Certified bond orders and charges of furfural in the Hubbard model

The molecule is C₅H₄O₂, with the SMILES O=Cc1ccco1. Its seven heavy atoms, numbered in that order, have one π orbital each, and the seven bonds are 1–2–…–7 and 3–7. The Hamiltonian is H = −t Σ hᵢⱼ + Σ εᵢnᵢ + U Σ nᵢ↑nᵢ↓, where hᵢⱼ = Σσ (c†ᵢσ cⱼσ + h.c.) hops along a bond. Here t = 1 and U = 3, so energies are in units of t. The site energy εᵢ is −1 on oxygen 1, −3.5 on oxygen 7, and 0 elsewhere.

Consider the lowest state of this finite lattice model with eight π electrons and total spin S = Sᶻ = 0, or the equal mixture if there are several. We bound its expectation values of 12 local operators X, such as h₁₂, n₇, n₂↑n₂↓ and S₁·S₂. A bond's order is ⟨hᵢⱼ⟩/2.

Bounds are rounded outwards (lower ones down, upper ones up). Ratios and percentages come from the printed numbers.

The Hückel levels are −4.057, −1.826, −1.383, −0.709, 0.385, 1.301 and 1.790, so eight free electrons close a shell below a gap of 1.094. Atom by atom, the frontier orbitals are (0.46, −0.13, −0.55, −0.27, 0.36, 0.52, 0.01) at −0.709 and (0.41, −0.57, −0.19, 0.47, 0.01, −0.47, 0.17) at 0.385. A Lanczos vector of spin 0 over 1225 determinants shows that the lowest singlet has ⟨H⟩ ≤ −9.5148, against −8.7444 for the best determinant found, a correlation energy of 0.7704. So that singlet's ⟨X⟩ lies between the least and greatest values over all moments that obey its ceiling on ⟨H⟩, make ⟨A†B⟩ a positive semidefinite matrix, and have ⟨A†Z⟩ = 0 for Z = Σnᵢ − 8 and the total Sᶻ and S⁺. They are also invariant under spin rotations. A and B run over 1, cᵢσ, nᵢ, nᵢ↑nᵢ↓, cᵢ↑cᵢ↓ and the spins Sᵢ and the families below, together with adjoints, spin-rotated images and i ↔ j.

level | added | moments | ⟨H⟩ ≥ | room under the ceiling | room/correlation energy | seconds for all X
1 | nᵢ↓cᵢ↑ on the 7 atoms | 224 | −9.8678 | 0.3530 | 46% | 2.7
2 | Sᶻᵢcⱼ↑ + S⁻ᵢcⱼ↓ on the 7 bonds | 440 | −9.6492 | 0.1344 | 17% | 7.5
3 | Sᶻᵢcₖ↑ + S⁻ᵢcₖ↓ on the 8 pairs i, k two bonds apart; c†c and cc on all 21 pairs (the D, Q and G conditions); nᵢcⱼ↑ on the 7 bonds | 1637 | −9.5490 | 0.0342 | 4.4% | 170
4 | stationarity conditions, ⟨[H, A†B]⟩ = 0, true of any eigenstate, for A and B of the form cᵢ↑ or nᵢ↓cᵢ↑ | 1658 | −9.5453 | 0.0305 | 4.0% | 170

Each end of each interval on ⟨X⟩ has its own verified certificate.

X | free electrons | level 1 | level 2 | level 3 | level 4 | trial state
h₁₂ | 1.451 | [0.64, 1.89] | [1.00, 1.77] | [1.272, 1.658] | [1.392, 1.547] | 1.503
h₂₃ | 1.051 | [0.14, 1.55] | [0.42, 1.31] | [0.580, 1.050] | [0.696, 0.925] | 0.790
h₃₄ | 1.388 | [0.36, 1.70] | [0.77, 1.57] | [1.047, 1.449] | [1.162, 1.346] | 1.282
h₃₇ | 0.567 | [0.07, 1.21] | [0.34, 1.01] | [0.511, 0.848] | [0.637, 0.719] | 0.682
h₄₅ | 1.176 | [0.33, 1.70] | [0.60, 1.47] | [0.785, 1.248] | [0.910, 1.129] | 1.008
h₁₂ − h₃₇ | 0.884 | [−0.14, 1.54] | [0.23, 1.24] | [0.542, 1.043] | [0.716, 0.874] | 0.821
n₂ | 0.702 | [0.62, 1.33] | [0.73, 1.15] | [0.827, 1.028] | [0.908, 0.952] | 0.924
n₇ | 1.857 | [1.48, 1.98] | [1.62, 1.93] | [1.715, 1.875] | [1.781, 1.822] | 1.803
n₂↑n₂↓ | 0.123 | [0.00, 0.38] | [0.02, 0.25] | [0.058, 0.165] | [0.092, 0.125] | 0.105
n₇↑n₇↓ | 0.863 | [0.49, 0.98] | [0.63, 0.93] | [0.723, 0.877] | [0.786, 0.827] | 0.809
S₁·S₂ | −0.197 | [−0.70, 0.70] | [−0.60, −0.24] | [−0.538, −0.364] | [−0.493, −0.412] | −0.467
S₃·S₇ | −0.030 | [−0.46, 0.46] | [−0.162, 0.022] | [−0.094, −0.017] | [−0.070, −0.033] | −0.050

Level 2 proves that bond 1–2 has a higher order than 3–7 and that the interaction lowers ⟨S₁·S₂⟩. Level 4 proves that atom 2 has a positive π charge. No level proves that the interaction lowers ⟨n₂↑n₂↓⟩, as in the trial state. Subtracting level 4's intervals of h₁₂ and h₃₇ would give [0.673, 0.910], 1.50 times as wide as bounding the difference itself. Stationarity narrows the intervals by 51% for h₂₃ up to 78% for n₂.

A worse trial state raises the ceiling. At level 3 the interval for h₃₇ then grows like this:

ceiling raised by | room | interval | width/√room
0 | 0.0342 | [0.511, 0.848] | 1.8
0.03 | 0.0642 | [0.445, 0.907] | 1.8
0.1 | 0.1342 | [0.336, 1.003] | 1.8
0.5 | 0.5342 | [−0.038, 1.300] | 1.8

From the first row to the third, the width goes as the room to the power 0.50, near the ½ expected if the least energy at fixed ⟨X⟩ is quadratic in ⟨X⟩.